Spin conditions in density-matrix bounds: Br₂⁺ at 3.2 Å, (9e, 6o)

The bond is stretched from 2.21 to 3.2 Å. H is the Coulomb Hamiltonian of 9 electrons in the 6 natural orbitals of a ²B₂g CASSCF/def2-SVP solution, with 30 inner orbitals (8 ag, 1 b₁g, 3 b₂g, 3 b₃g, 1 au, 8 b₁u, 3 b₂u, 3 b₃u) kept full. This finite model is defined by its integrals in double precision, and its lower bounds say nothing about the continuum.

Orbitals (D2h labels; main atomic weights):
1 (b₂u): π; Br 4p 100%
2 (b₃g): π*; Br 4p 100%
3 (b₃u): π; Br 4p 100%
4 (ag): σ; Br 4p 100%
5 (b₂g): π*; Br 4p 100%
6 (b₁u): σ*; Br 4p 99%

The determinant Φ with occupations |222210⟩ and unpaired spins up lies at −5143.6666 hartree. E is H's lowest doublet eigenvalue, in millihartree (mEh) from there, and −E will be called the correlation energy. How much does each way of imposing the spin tighten the lower bound, and can the bounds order the doublet and the quartet of this H?

Energy bounds are rounded outwards (lower ones down, upper ones up). The gaps and percentages that follow come from the printed numbers.

⟨H⟩ is linear in the one- and two-electron density matrices (the moments), so its minimum under conditions that every state obeys is a lower bound, here certified in interval arithmetic. The minimizing moments are called the optimum. With annihilators a, occupations n = a†a and their total N, ⟨B†B⟩ ≥ 0 for any linear combination B of monomials aa (D), a†a† (Q) or a†a (G). For aaa (T1) or a†aa (T2), the three-electron terms cancel in ⟨B†B + BB†⟩ ≥ 0. T2′ is ⟨B†B + CC†⟩ ≥ 0, where C is of type a†aa and B adds single annihilators to it.

Full CI (9 ²B₂g functions) gives a state Ψ with the leading weights |222210⟩ 0.787, |221121⟩ 0.121, |222012⟩ 0.071, |202212⟩ 0.0079, |220212⟩ 0.0073, |111222⟩ 0.0046 and occupations 1.994, 1.980, 1.859, 1.736, 1.126, 0.304. Another doublet lies only about 0.80 mEh higher, so an optimum may resemble a mixture of states more than Ψ. Ψ proves E ≤ −107.8 and is numerically exact, so a lower bound's gap to that is its own slack. The lowest quartet (⁴Au, led by |212211⟩ 0.700, |121221⟩ 0.277) is at most −119.6.

With only ⟨X(N − 9)⟩ = 0, for X = 1 or a†a, every spin is admitted. ⟨X(S_z − 1/2)⟩ = 0 admits every S ≥ 1/2. ⟨S²⟩ = 3/4 can also be put on spin-averaged moments. One can also fix ⟨S²⟩ together with any S_z of the doublet. In the top component, S_z = 1/2, which is Ψ's and has 5 ↑ and 4 ↓ electrons, ⟨S₋S₊⟩ = 3/4 − 1/2×3/2 = 0, so ⟨XS₊⟩ = 0 as well.

Lower bounds on E, with gaps over the correlation energy:
imposed | moments | DQG | DQG+T1 | DQG+T1+T2′ | seconds | ⟨S²⟩ at DQG
no spin | 75 | −145.5 (35%) | −145.5 (35%) | −141.4 (31%) | 0.08/0.1/0.2 | 2.50
S², averaged | 75 | −143.3 (33%) | −143.3 (33%) | −139.5 (29%) | 0.06/0.1/0.2 | 0.75
S_z = 1/2 alone | 162 | −144.7 (34%) | −144.6 (34%) | −140.0 (30%) | 0.1/0.2/0.8 | 2.63
S², S_z = 1/2, S₊ | 162 | −139.2 (29%) | −139.1 (29%) | −135.3 (26%) | 0.1/0.2/0.6 | 0.75

The top component closes 12% of the averaged DQG gap.

With S_z = 1/2 alone, the DQG optimum breaks ⟨XS₊⟩ = 0 for X = a†₆↓a₆↑.
term of XS₊ | Ψ | that optimum
a†₁↑a†₆↓a₆↑a₁↓ | 0.000 | 0.069
a†₂↑a†₆↓a₆↑a₂↓ | 0.000 | 0.131
a†₃↑a†₆↓a₆↑a₃↓ | 0.020 | 0.070
a†₄↑a†₆↓a₆↑a₄↓ | −0.039 | 0.000
a†₅↑a†₆↓a₆↑a₅↓ | 0.000 | 0.134
n₆↓ − n₆↑n₆↓ | 0.018 | 0.211
sum | −0.001 (0 before rounding) | 0.615

Even in the top component, the DQG optimum violates T1, for example on orbitals 1 [π], 2 [π*], 4 [σ], 5 [π*] and 6 [σ*]. Take B₁ = a₄↓a₁↓a₁↑, B₂ = a₄↓a₂↓a₂↑, B₃ = a₅↓a₅↑a₄↓ and B₄ = a₆↓a₆↑a₄↓ (braces are anticommutators).
rounded mean of | Ψ | DQG
{B₁†, B₁} = n₁↑n₁↓n₄↓ + (1−n₁↑)(1−n₁↓)(1−n₄↓) = 1 − n₁↑ − n₁↓ − n₄↓ + n₁↑n₁↓ + n₁↑n₄↓ + n₁↓n₄↓ | 0.8832 | 0.6486
{B₂†, B₂} = n₂↑n₂↓n₄↓ + (1−n₂↑)(1−n₂↓)(1−n₄↓) | 0.8758 | 0.4619
{B₃†, B₃} = n₄↓n₅↑n₅↓ + (1−n₄↓)(1−n₅↑)(1−n₅↓) | 0.0855 | 0.3676
{B₄†, B₄} = n₄↓n₆↑n₆↓ + (1−n₄↓)(1−n₆↑)(1−n₆↓) | 0.0203 | 0.0498
{B₁†, B₂} = [n₄↓ + (1−n₄↓)]a†₁↑a†₁↓a₂↓a₂↑ = a†₁↑a†₁↓a₂↓a₂↑ | 0.0020 | −0.0323
{B₁†, B₃} = [n₄↓ + (1−n₄↓)]a†₁↑a†₁↓a₅↓a₅↑ = a†₁↑a†₁↓a₅↓a₅↑ | 0.0000 | 0.0207
{B₁†, B₄} = [n₄↓ + (1−n₄↓)]a†₁↑a†₁↓a₆↓a₆↑ = a†₁↑a†₁↓a₆↓a₆↑ | −0.0197 | 0.0480
{B₂†, B₃} = [n₄↓ + (1−n₄↓)]a†₂↑a†₂↓a₅↓a₅↑ = a†₂↑a†₂↓a₅↓a₅↑ | 0.0000 | −0.0146
{B₂†, B₄} = [n₄↓ + (1−n₄↓)]a†₂↑a†₂↓a₆↓a₆↑ = a†₂↑a†₂↓a₆↓a₆↑ | −0.0789 | −0.1018
{B₃†, B₄} = [n₄↓ + (1−n₄↓)]a†₅↑a†₅↓a₆↓a₆↑ = a†₅↑a†₅↓a₆↓a₆↑ | 0.0000 | −0.0924
For B = B₁ − 3B₂ − 4B₃ − 14B₄, the last column gives ⟨B†B + BB†⟩ = 0.6486 + 9×0.4619 + 16×0.3676 + 196×0.0498 + 6×0.0323 − 8×0.0207 − 28×0.0480 − 24×0.0146 − 84×0.1018 − 112×0.0924 = −0.1181, against 8.0242 in Ψ. Alone, this 4×4 block gains next to nothing.

There too, the DQG optimum violates T2, for example on orbitals 4 [σ], 5 [π*] and 6 [σ*]. Take B₁ = a†₆↑a₅↓a₄↓ and B₂ = a†₅↑a₆↓a₄↓.
rounded mean of | Ψ | DQG
{B₁†, B₁} = n₄↓n₅↓(1−n₆↑) + (1−n₄↓)(1−n₅↓)n₆↑ = n₆↑ + n₄↓n₅↓ − n₄↓n₆↑ − n₅↓n₆↑ | 0.071 | 0.261
{B₂†, B₂} = n₄↓(1−n₅↑)n₆↓ + (1−n₄↓)n₅↑(1−n₆↓) | 0.022 | 0.013
{B₁†, B₂} = −[n₄↓ + (1−n₄↓)]a†₅↑a†₅↓a₆↓a₆↑ = −a†₅↑a†₅↓a₆↓a₆↑ | 0.000 | 0.092
In the last column the cross term's size exceeds the Cauchy–Schwarz limit √(0.261×0.013) = 0.058. For B = B₁ − 2B₂, ⟨B†B + BB†⟩ = 0.261 + 4×0.013 − 4×0.092 = −0.055, against 0.159 in Ψ. Alone, this 2×2 block gains next to nothing.

With averaged moments, the DQG optimum violates T2, for example on orbitals 1 [π] and 5 [π*]. For B = a†₁↓a₅↑a₁↑, {B†, B} = n₁↑(1−n₁↓)n₅↑ + (1−n₁↑)n₁↓(1−n₅↑) = n₁↓ − n₁↑n₁↓ + n₁↑n₅↑ − n₁↓n₅↑ has the mean 0.002 in the averaged Ψ, but −0.008 in that optimum.

The quartet is bounded with averaged moments and ⟨S²⟩ = 15/4. With the top component's bounds and the two trial energies, that encloses its height above the doublet.
conditions | quartet ≥ | at least | at most
DQG | −140.9 | −140.9 − (−107.8) = −33.1 | −119.6 − (−139.2) = 19.6
DQG+T1 | −140.9 | −140.9 − (−107.8) = −33.1 | −119.6 − (−139.1) = 19.5
DQG+T1+T2′ | −137.5 | −137.5 − (−107.8) = −29.7 | −119.6 − (−135.3) = 15.7
No rung decides the order.